Consistent marginals for a spin-½ chain with YXY, XZ and ZX terms

Each site n ∈ ℤ has a spin ½, with Pauli matrices Xₙ, Yₙ, Zₙ, and

H = Σₙ [−YₙXₙ₊₁Yₙ₊₂ + 0.25 (XₙZₙ₊₁ + ZₙXₙ₊₁)].

Bound the ground-state energy per site, e, by requiring a cluster's density matrix to look translation invariant.

Gaps and percentages come from the printed, rounded numbers, unless stated otherwise.

On sites 1…4, sharing each term equally among its copies gives

K = −(1/2) (Y₁X₂Y₃ + Y₂X₃Y₄) + (1/12) (X₁Z₂ + X₂Z₃ + X₃Z₄ + Z₁X₂ + Z₂X₃ + Z₃X₄),

whose translates add up to H. The lowest of the 16 levels of K is −1.06211. So e ≥ −1.0622 (bounds are verified and rounded outwards). Averaged over translations, the true state has the same reduced density matrix (marginal) on sites 1, 2, 3 and on 2, 3, 4, and minimizing ⟨K⟩ under that condition raises the bound to −1.0490. To see what matters, each row below requires one more operator to have the same mean on all its copies in the cluster. Each was picked for its gain and simplicity, from up to 13 tried at that step.

operator | copies' means in the previous optimal density matrix | e ≥ | part of the full gain so far | lost if only this row is dropped (from unrounded values)
XₙZₙ₊₁ | −0.31, −0.29, −0.12 | −1.0553 | 52% | 3%
ZₙXₙ₊₁ | −0.196, −0.202, −0.267 | −1.0538 | 64% | 3%
Zₙ | 0.162, 0.085, 0.085, 0.162 | −1.0527 | 72% | 27%
Xₙ | −0.20, −0.04, −0.04, −0.20 | −1.0494 | 97% | 6%
YₙYₙ₊₁ | 0.064, 0.024, 0.064 | −1.0490 | 100% | 3%

The multipliers of these conditions add terms that cancel between translates. Rounded, they give the certificate

K′ = −0.5 Y₁X₂Y₃ − 0.5 Y₂X₃Y₄ + 0.07 X₁Z₂ + 0.07 X₂Z₃ + 0.11 X₃Z₄ + 0.11 Z₁X₂ + 0.07 Z₂X₃ + 0.07 Z₃X₄ + 0.02 Z₁ − 0.02 Z₂ − 0.02 Z₃ + 0.02 Z₄ − 0.01 X₁ + 0.01 X₂ + 0.01 X₃ − 0.01 X₄ + 0.01 Y₁Y₂ − 0.02 Y₂Y₃ + 0.01 Y₃Y₄.

The lowest of the 16 levels of K′ is −1.04974. So e ≥ −1.0498. The last row's −1.0490 uses the multipliers before rounding, in a separate certificate.

Matrix-product states of bond dimension χ give e ≤ −0.573 (χ = 2), −0.99999 (χ = 4), −1.0209 (χ = 8), −1.02107 (χ = 16) and −1.02108 (χ = 32). The best product state found has −0.53125, so the correlation energy is about 0.48983. The table's three lower bounds impose no condition, equal means for the terms of H, and equal marginals. The gap from the third to −1.02108 is given relative to the correlation energy.

cluster | states | no condition | terms of H | marginals | gap | time
1, 2, 3 | 8 | −1.265 | −1.113 | −1.109 | 18% | 0.02 s
1…4 | 16 | −1.0622 | −1.0538 | −1.0490 | 5.7% | 0.02 s
1…5 | 32 | −1.055 | −1.046 | −1.042 | 4.3% | 0.02 s
1…6 | 64 | −1.039 | −1.0295 | −1.0230 | 0.39% | 0.1 s
1…7 | 128 | −1.032 | −1.0242 | −1.02205 | 0.20% | 3 s

Hence −1.02205 ≤ e ≤ −1.02108. The lower bound comes from the marginals on sites 1…7, by a separate certificate that is not printed. On sites 1…7, operators outside H close 69% of the gap left at −1.0242.

uncertified mean | optimum on 4 spins | on 7 | trial state
YₙXₙ₊₁Yₙ₊₂ | 0.953 | 0.976 | 0.978
XₙZₙ₊₁ | −0.192 | −0.092 | −0.085
ZₙXₙ₊₁ | −0.192 | −0.092 | −0.085
Zₙ | 0.076 | 0.005 | 0.002
Xₙ | −0.022 | −0.002 | −0.0004
YₙYₙ₊₁ | 0.037 | 0.017 | 0.014

The optimum has entropy 0.95 bits on sites 1…4 but 1.75 on 1, 2, 3, a drop that no translation-invariant state can have. On 1…7 the drop is 0.31 bits.

With coefficient g on O = ZₙXₙ₊₁, equal marginals within sites 1…6 and freshly optimized trial states with χ ≤ 16 give:

g | e ≥ | e ≤ | product state | gap | ⟨O⟩ at the optimum | in the trial state
0.125 | −1.01370 | −1.01307 | −0.51758 | 0.13% | −0.050 | −0.043
0.25 | −1.0230 | −1.02107 | −0.53125 | 0.39% | −0.098 | −0.085
0.375 | −1.0382 | −1.0343 | −0.5488 | 0.80% | −0.145 | −0.128
0.5 | −1.0593 | −1.0529 | −0.5703 | 1.3% | −0.193 | −0.169
0.75 | −1.120 | −1.105 | −0.625 | 3.1% | −0.288 | −0.250